Effective mass along ∇x from the ground state's density, in a monoclinic lattice with space group P2

In the infinite continuum, H = −∇² + (∇²√ρ)/√ρ has ground state √ρ, where

ρ = 1 + 0.15 C₁ + 0.4 C₂ + 0.25 C₃ + 0.35 C₄
C₁ = cos x
C₂ = cos y
C₃ = cos z
C₄ = cos x sin y

The coordinates are the phases of the reciprocal basis vectors, in which ∇² = ∂x² + 0.5∂x∂z + 1.25∂y² + 1.5∂z². For small k along ∇x the lowest band is φ|k|². Bound φ = m/m*, which is also a mean-field condensate's superfluid fraction at this density.

Bounds are rounded outwards (lower ones down, upper ones up). Percentages come from the printed numbers.

For periodic u, the state √ρ exp(iκ(x + u)) has energy κ²J, where J = ⟨ρ|∇(x + u)|²⟩ is a mean over the cell. The best u is exact to order κ², so φ = min J. Subdividing the cell proves 0.06 ≤ ρ ≤ 1.94, so φ ≥ 0.06. By Cauchy–Schwarz, any conserved current also gives a lower bound. A uniform one gives φ ≥ 1/⟨1/ρ⟩ ≥ 0.78. At fixed x, ρ averages to 1 + 0.15 cos x, so the best u(x) gives the harmonic mean of that, φ ≤ 0.989.

Any u has a residual r = ∇·ρ∇(x + u), and correcting it would lower J by exactly ⟨r (−∇·ρ∇)⁻¹ r⟩. Replacing ρ there by its extremes puts the minimum between J − R/0.06 and J − R/1.94, where R = ⟨r (−∇²)⁻¹ r⟩. These 14 waves are needed, with −∇²f = tf:

wave | t | mean square
f₁ = sin x | 1 | 1/2
f₂ = sin z | 1.5 | 1/2
f₃ = sin x sin y | 2.25 | 1/4
f₄ = sin(x − z) | 2 | 1/2
f₅ = sin x cos y | 2.25 | 1/4
f₆ = cos y sin z | 2.75 | 1/4
f₇ = sin(x + z) | 3 | 1/2
f₈ = sin(x − z) sin y | 3.25 | 1/4
f₉ = sin 2x | 4 | 1/2
f₁₀ = sin(x + z) sin y | 4.25 | 1/4
f₁₁ = sin 2x sin y | 5.25 | 1/4
f₁₂ = sin x sin 2y | 6 | 1/4
f₁₃ = sin 2z | 6 | 1/2
f₁₄ = sin 2x cos 2y | 9 | 1/4

∇x·∇C₁ = −f₁, ∇x·∇C₂ = 0, ∇x·∇C₃ = −0.25 f₂ and ∇x·∇C₄ = −f₃. So u = 0 has r = −0.15 f₁ − 0.0625 f₂ − 0.35 f₃ and R = 0.15²×(1/2)/1 + 0.0625²×(1/2)/1.5 + 0.35²×(1/4)/2.25 ≈ 0.026163, giving 0.563 ≤ φ ≤ 0.987, which gains nothing from below. Next vary u in f₁, f₂ and f₃.

−∇·(C₁∇f₁) = f₉
−∇·(C₂∇f₁) = f₅
−∇·(C₃∇f₁) = (3/8) f₄ + (5/8) f₇
−∇·(C₄∇f₁) = f₁₁
−∇·(C₁∇f₂) = −(5/8) f₄ + (7/8) f₇
−∇·(C₂∇f₂) = (3/2) f₆
−∇·(C₃∇f₂) = (3/2) f₁₃
−∇·(C₄∇f₂) = −(5/8) f₈ + (7/8) f₁₀
−∇·(C₁∇f₃) = (13/8) f₁₁
−∇·(C₂∇f₃) = (7/4) f₁₂
−∇·(C₃∇f₃) = f₈ + (5/4) f₁₀
−∇·(C₄∇f₃) = (1/2) f₉ − (9/8) f₁₄

With coefficients c₁, c₂ and c₃, J = 1 + 0.15 c₁ + 0.0625 c₂ + 0.175 c₃ + 0.5 c₁² + 0.75 c₂² + 0.5625 c₃². Near its minimum, u = −0.15 f₁ − 0.04 f₂ − 0.16 f₃ has J ≈ 0.9739 and
r = −0.0025 f₂ + 0.01 f₃ + 0.0103125 f₄ + 0.06 f₅ + 0.024 f₆ + 0.0286875 f₇ + 0.03125 f₈ + 0.0505 f₉ + 0.06225 f₁₀ + 0.0915 f₁₁ + 0.112 f₁₂ + 0.015 f₁₃ − 0.063 f₁₄.
Then R ≈ 0.00230 (its largest parts being 23% from f₁₂, 17% from f₅ and 17% from f₁₁), so 0.935 ≤ φ ≤ 0.973. The best u has the symmetry of ∇x·∇ρ, and all such waves up to a cutoff give:

symmetrized waves in u | J ≤ | φ ≥ | φ ≤ | width/(1 − φ) | time
5 with t ≤ 2.25 | 0.974 | 0.942 | 0.973 | 106% | 0.9 ms
11 with t ≤ 4 | 0.973 | 0.948 | 0.973 | 86% | 0.8 ms
25 with t ≤ 6.5 | 0.9714 | 0.9656 | 0.9712 | 19% | 1 ms
57 with t ≤ 11.5 | 0.9710 | 0.9694 | 0.9710 | 5.5% | 1 ms
133 with t ≤ 19.25 | 0.97083 | 0.97055 | 0.97083 | 0.96% | 2 ms
296 with t ≤ 33.25 | 0.970800 | 0.970764 | 0.970799 | 0.12% | 5 ms
496 with t ≤ 47 | 0.9707962 | 0.9707862 | 0.9707959 | 0.033% | 12 ms

So 1.030082 ≤ m*/m ≤ 1.030093. Second order in ρ − 1 gives 1 − 0.026163, which is provably too high, by about 10% of 1 − φ. Along ∇y, φ lies in [0.8921, 0.8923], so that direction is heavier. Along ∇z, φ lies in [0.9642, 0.9643], so that direction is heavier.

Changing the modulation gives:

ρ | second order | certified φ
1 + 0.075 C₁ + 0.2 C₂ + 0.125 C₃ + 0.175 C₄ | 0.9935 | [0.9933, 0.9934]
1 + 0.4 C₂ + 0.25 C₃ + 0.35 C₄ | 0.9851 | [0.9837, 0.9838]
1 + 0.15 C₁ + 0.25 C₃ + 0.35 C₄ | 0.9738 | [0.9723, 0.9724]
1 + 0.15 C₁ + 0.4 C₂ + 0.35 C₄ | 0.9751 | [0.9731, 0.9732]
1 + 0.15 C₁ + 0.4 C₂ + 0.25 C₃ | 0.9874 | [0.9865, 0.9866]